Weighted cluster bounds for the spinless t–V model on the square lattice with diagonal bonds at n = 1/5

Spinless fermions move on an infinite two-dimensional lattice. The bond vectors, in the lattice basis, are of two types:
  α (sides): (1,0), (0,1), with t = 1, V = 1.5
  β (diagonals): (1,1), (1,−1), with t = 0.5, V = 0.75
Each site has eight bonds.

  H = Σ_bonds [−t T_ij + V n_i n_j],

with T_ij = c†_i c_j + h.c. and n_i = c†_i c_i. There are n = 1/5 fermions per site, and e is the ground-state energy per site. How well do clusters of 2 to 14 sites bound e from below?

Bounds are rounded outwards (lower ones down, upper ones up), and a tiny safety margin can shift even round values. Unless stated otherwise, gaps and percentages come from the printed numbers.

Single bonds. Sharing each site's terms equally among its bonds writes H − μ Σ n_i, with μ = −8, as a sum of two-site operators h.
  α, 2 per cell: h = −T_12 + 1.5 n_1 n_2 + (n_1 + n_2). With N = 0 to 2 fermions the lowest levels are 0, 0 and 3.5.
  β, 2 per cell: h = −0.5 T_12 + 0.75 n_1 n_2 + (n_1 + n_2). The levels are 0, 0.5 and 2.75.
A cell has ⟨Σ n_i⟩ = 0.2, so e ≥ 2 × (0) + 2 × (0) − 8 × 0.2 = −1.6000.

Upper bounds come from trial states. Uncorrelated sites, filled at random, have energy 0.18. A Hartree–Fock state with about equal densities on all sites gives e ≤ −0.6659. Separate strips holding 17/20 of the bonds, in matrix-product states of bond dimension 50, give e ≤ −0.6109. A gap is the distance from a lower bound to −0.6659, relative to the energy 0.18 + 0.6659 = 0.8459 gained over the uncorrelated sites.

Anderson's clusters. Averaging a ground state over the lattice's symmetries keeps its energy and gives equivalent terms equal means. So if a cluster operator h has the same total coefficient, for each type of term, as one cell of H − μ Σ n_i, then e − 0.2μ = ⟨h⟩, which is at least the lowest level λ of h over all sectors of particle number. Each bound has its own best μ, and a cluster's means refer to a mixture of the lowest states of h with the right density. The table gives the lower bound on e when each total is shared equally, and when the shares are optimized. Sites are named by position, so 10 is the site at (1,0).
row | sites | shape | bonds | largest sector | equal weights | optimized | gap | seconds
(a) | 00 01 10 | triangle | 2α 1β | 3 | −1.2001 | −1.2001 | 63% | <0.1
(b) | 00 01 10 11 | complete graph | 4α 2β | 6 | −1.2001 | −1.2001 | 63% | <0.1
(c) | 00 01 02 10 11 | five triangles | 5α 3β | 10 | −1.2490 | −1.2001 | 63% | <0.1
(d) | 00 01 02 10 11 12 | eight triangles | 7α 4β | 20 | −1.0656 | −1.0116 | 41% | <0.1
(e) | 01 02 10 11 12 20 21 | ten triangles | 8α 6β | 35 | −0.9922 | −0.9246 | 31% | 0.1
(f) | 00 01 02 10 11 12 21 | ten triangles | 8α 6β | 35 | −0.9545 | −0.9086 | 29% | 0.2
(g) | 00 01 02 10 11 12 20 21 | 13 triangles | 10α 7β | 70 | −0.9124 | −0.8506 | 22% | 0.3
(h) | 00 01 02 10 11 12 20 21 22 | 16 triangles | 12α 8β | 126 | −0.8444 | −0.8069 | 17% | 0.3
(i) | 01 02 03 10 11 12 13 21 22 23 | 18 triangles | 13α 10β | 252 | −0.8881 | −0.7960 | 15% | 0.9
(j) | 01 02 10 11 12 13 20 21 22 23 31 32 | 24 triangles | 16α 14β | 924 | −0.8467 | −0.7811 | 14% | 1
(k) | 00 01 02 03 10 11 12 13 20 21 22 23 | 24 triangles | 17α 12β | 924 | −0.8660 | −0.7864 | 14% | 1
(l) | 01 02 03 10 11 12 13 20 21 22 23 30 31 32 | 30 triangles | 20α 16β | 3432 | −0.8570 | −0.7743 | 13% | 6
With equal weights (c), (i), (j), (k) and (l) each lose to some smaller cluster. Optimized, (h) with 9 sites beats every equal-weight row.

Number the sites as listed, from 1. Row (c) has bonds α 12 14 23 25 45, β 15 24 35. Its optimized weights, at μ = −0.19, round to
  h = −0.54 T_12 − 0.33 T_14 − 0.6 T_23 + 0.01 T_25 − 0.54 T_45 − 0.2 T_15 − 0.26 T_24 − 0.54 T_35 + 0.7 n_1 n_2 + 0.55 n_1 n_4 + 0.61 n_2 n_3 + 0.55 n_2 n_5 + 0.59 n_4 n_5 + 0.5 n_1 n_5 + 0.49 n_2 n_4 + 0.51 n_3 n_5 − 0.09 n_1 + 0.23 n_2 − 0.03 n_3 − 0.03 n_4 + 0.11 n_5.
With 0, 1, 2, … fermions the lowest levels are about 0.00, −1.162, −1.164, −0.45, 1.56, 4.69. The proved minimum gives e ≥ −1.1642 − 0.19 × 0.2 = −1.2022. A separate certificate, not shown, has less rounded coefficients, and its own minimum over all particle numbers gives −1.2001.

Row (d) has bonds α 12 14 23 25 36 45 56, β 15 24 26 35. Its optimized weights, at μ = −0.06, round to
  h = −1.99(T_12 + T_23 + T_45 + T_56)/4 − 0.21(T_14 + T_36)/2 + 0.2 T_25 − (T_15 + T_24 + T_26 + T_35)/4 + 1.67(n_1 n_2 + n_2 n_3 + n_4 n_5 + n_5 n_6)/4 + 0.32(n_1 n_4 + n_3 n_6)/2 + 1.01 n_2 n_5 + 1.5(n_1 n_5 + n_2 n_4 + n_2 n_6 + n_3 n_5)/4 − 0.15(n_1 + n_3 + n_4 + n_6)/4 + 0.21(n_2 + n_5)/2.
The levels are about 0.00, −0.999, −1.001, −0.86, −0.50, 1.22, 4.56. The proved minimum gives e ≥ −1.0015 − 0.06 × 0.2 = −1.0135. A separate certificate with less rounded coefficients gives −1.0116.

Row (h) has bonds α 12 14 23 25 36 45 47 56 58 69 78 89, β 15 24 26 35 48 57 59 68. In its certificate, at μ = −0.68, h is the sum over rows of the coefficient times the average of the operators.
operators | equal share | mean at equal shares (uncertified) | optimized coefficient, rounded
T_ij on α bonds, total −2:
  T_12, T_14, T_23, T_36, T_47, T_69, T_78, T_89 | 2/3 | 0.33 | −0.23
  T_25, T_45, T_56, T_58 | 1/3 | 0.32 | −1.77
T_ij on β bonds, total −1:
  T_15, T_35, T_57, T_59 | 1/2 | 0.24 | −1.16
  T_24, T_26, T_48, T_68 | 1/2 | 0.25 | 0.16
n_i n_j on α bonds, total 3:
  n_1 n_2, n_1 n_4, n_2 n_3, n_3 n_6, n_4 n_7, n_6 n_9, n_7 n_8, n_8 n_9 | 2/3 | 0.004 | 0.37
  n_2 n_5, n_4 n_5, n_5 n_6, n_5 n_8 | 1/3 | 0.02 | 2.63
n_i n_j on β bonds, total 1.5:
  n_1 n_5, n_3 n_5, n_5 n_7, n_5 n_9 | 1/2 | 0.02 | 1.12
  n_2 n_4, n_2 n_6, n_4 n_8, n_6 n_8 | 1/2 | 0.02 | 0.38
n_i, total 0.68:
  n_1, n_3, n_7, n_9 | 4/9 | 0.18 | −0.13
  n_2, n_4, n_6, n_8 | 4/9 | 0.22 | −0.41
  n_5 | 1/9 | 0.20 | 1.22
The levels are about 0.00, −0.671, −0.671, −0.670, −0.649, −0.61, −0.48, −0.27, −0.04, 5.18. The proved minimum gives e ≥ −0.6714 − 0.68 × 0.2 = −0.8074. A separate certificate with less rounded coefficients gives −0.8069. Equal weights let ⟨n_2⟩ exceed ⟨n_1⟩ by 0.04, and the optimum brings both to about 0.20.

Reweighting (h) gains 0.0375, or 21% of its gap at equal weights. By the unrounded bounds of separate runs, reweighting only n_i n_j gives 31% of that gain, only n_i gives 9% and only T_ij gives 1%. Reweighting all but n_i n_j gives 64%, all but n_i gives 45% and all but T_ij gives 39%.

The gap 0.1410 of (h) splits among the terms of H by the difference of their uncertified means:
term | coefficient per site | mean in the bound | in the best trial state | part of the gap
T_ij on α bonds | −2 | 0.3163 | 0.2866 | 0.059
T_ij on β bonds | −1 | 0.2387 | 0.1967 | 0.042
n_i n_j on α bonds | 3 | 0.0106 | 0.0195 | 0.027
n_i n_j on β bonds | 1.5 | 0.0218 | 0.0303 | 0.013

Result: −0.7743 ≤ e ≤ −0.6659, a gap of 13%. The lower bound comes from row (l), by a separate certificate that is not shown.